Two strictly correlated electrons in a dot of 15 squares

In the continuous plane, the density ρ is constant on unit squares, listed with their lowest corners: A (1,0) 0.05, B (1,1) 0.1, C (2,1) 0.05, D (0,2) 0.35, E (1,2) 0.15, F (2,2) 0.1, G (3,2) 0.05, H (0,3) 0.15, J (1,3) 0.15, K (2,3) 0.1, L (0,4) 0.1, M (1,4) 0.1, P (2,4) 0.1, Q (1,5) 0.1, R (2,5) 0.35. Pairs at distance d repel with w = 1/d. V is the least mean repulsion of any plan, a joint distribution of the 2 positions with density ρ.

Bounds on V are rounded outwards (lower ones down, upper ones up). Gaps come from the printed numbers.

With ∫rρ = (3.2, 7.1) and ∫r²ρ ≈ 35.93, the mean d² of a pair is at most 2(35.93 − 60.65/2) ≈ 11.2, which would need a fixed centre of mass. As w is falling and convex in d², V ≥ 0.298.

A plan on cell centres becomes a continuous one, with the same distances, when all particles slide together across their cells. This one gives V ≤ 0.350:
probability | cells | d² | repulsion, rounded
0.05 | AJ | 9 | 0.333
0.1 | BM | 9 | 0.333
0.05 | CJ | 5 | 0.447
0.1 | DP | 8 | 0.354
0.25 | DR | 13 | 0.277
0.1 | EQ | 9 | 0.333
0.05 | ER | 10 | 0.316
0.1 | FL | 8 | 0.354
0.05 | GH | 10 | 0.316
0.1 | HK | 4 | 0.500
0.05 | JR | 5 | 0.447

For a lower bound, take any plan and round each coordinate up or down at random, independently and without bias, to a mesh of spacing h. That adds a variance of h²/6 on average, so if w″ ≤ κ the repulsion rises by at most κh²/6 for each pair and axis, or κh²/3 in all. Lowering 1/d to (3c² − d²)/(2c³) for d < c makes κ = 2/c³. Whatever the plan, each cell's weight goes equally to its corners, giving node occupations m. So for any potential u on the nodes, the rounded plan costs at least the mesh bound, Σmu + min(repulsion − Σu), minimized over all their configurations. For h = 1 and c = 3.1, with an optimal u rounded:
y = 0, x = 1, 2: m = 0.0125, 0.0125; u = 0, 0.007
y = 1, x = 1, 2, 3: m = 0.0375, 0.05, 0.0125; u = 0.07, 0.078, 0.052
y = 2, x = 0, 1, 2, 3, 4: m = 0.0875, 0.15, 0.1, 0.05, 0.0125; u = 0.105, 0.144, 0.151, 0.112, 0.052
y = 3, x = 0, 1, 2, 3, 4: m = 0.125, 0.2, 0.125, 0.0625, 0.0125; u = 0.147, 0.208, 0.225, 0.151, 0.069
y = 4, x = 0, 1, 2, 3: m = 0.0625, 0.125, 0.1125, 0.05; u = 0.13, 0.191, 0.208, 0.135
y = 5, x = 0, 1, 2, 3: m = 0.025, 0.075, 0.1625, 0.1125; u = 0.088, 0.13, 0.138, 0.096
y = 6, x = 1, 2, 3: m = 0.025, 0.1125, 0.0875; u = 0.056, 0.064, 0.035
Rounded down, Σmu is 0.2767 and the minimum is 0.0338, with particles at (2, 3) and (2, 3).

Finer meshes, with upper bounds from sliding plans across cells of side h (the best of which stands for V in gap/V), give
h | nodes | c | mesh bound | κh²/3, rounded up | V ≥ | V ≤ | gap/V | time
1 | 26 | 3.1 | 0.310 | 0.023 | 0.287 | 0.350 | 19% | 0.02 s
1/2 | 81 | 2.9 | 0.3208 | 0.0069 | 0.3139 | 0.3333 | 5.9% | 0.03 s
1/3 | 166 | 2.8 | 0.3237 | 0.0034 | 0.3203 | 0.3309 | 3.2% | 0.07 s
1/4 | 281 | 2.7 | 0.3256 | 0.0022 | 0.3234 | 0.3301 | 2.0% | 0.1 s
1/6 | 601 | 2.6 | 0.3271 | 0.0011 | 0.3260 | 0.3294 | 1.0% | 0.6 s
1/8 | 1041 | 2.6 | 0.32732 | 0.00060 | 0.32672 | 0.32907 | 0.71% | 2 s

Averages over the finest plan (uncertified):
one electron in | its partner's position | distance
A, around (1.5, 0.5) | (1.6, 3.7) | 3.2
B, around (1.5, 1.5) | (1.5, 4.5) | 3.1
C, around (2.5, 1.5) | (1.0, 4.1) | 3.0
D, around (0.5, 2.5) | (2.5, 4.8) | 3.1
E, around (1.5, 2.5) | (1.9, 5.6) | 3.2
F, around (2.5, 2.5) | (0.5, 4.4) | 2.9
G, around (3.5, 2.5) | (0.7, 3.6) | 3.0
H, around (0.5, 3.5) | (3.0, 3.3) | 2.9
J, around (1.5, 3.5) | (2.0, 3.1) | 3.0
K, around (2.5, 3.5) | (0.1, 3.1) | 2.6
L, around (0.5, 4.5) | (2.4, 2.4) | 2.9
M, around (1.5, 4.5) | (1.5, 1.5) | 3.1
P, around (2.5, 4.5) | (0.3, 2.5) | 3.0
Q, around (1.5, 5.5) | (1.7, 2.5) | 3.1
R, around (2.5, 5.5) | (0.9, 2.7) | 3.2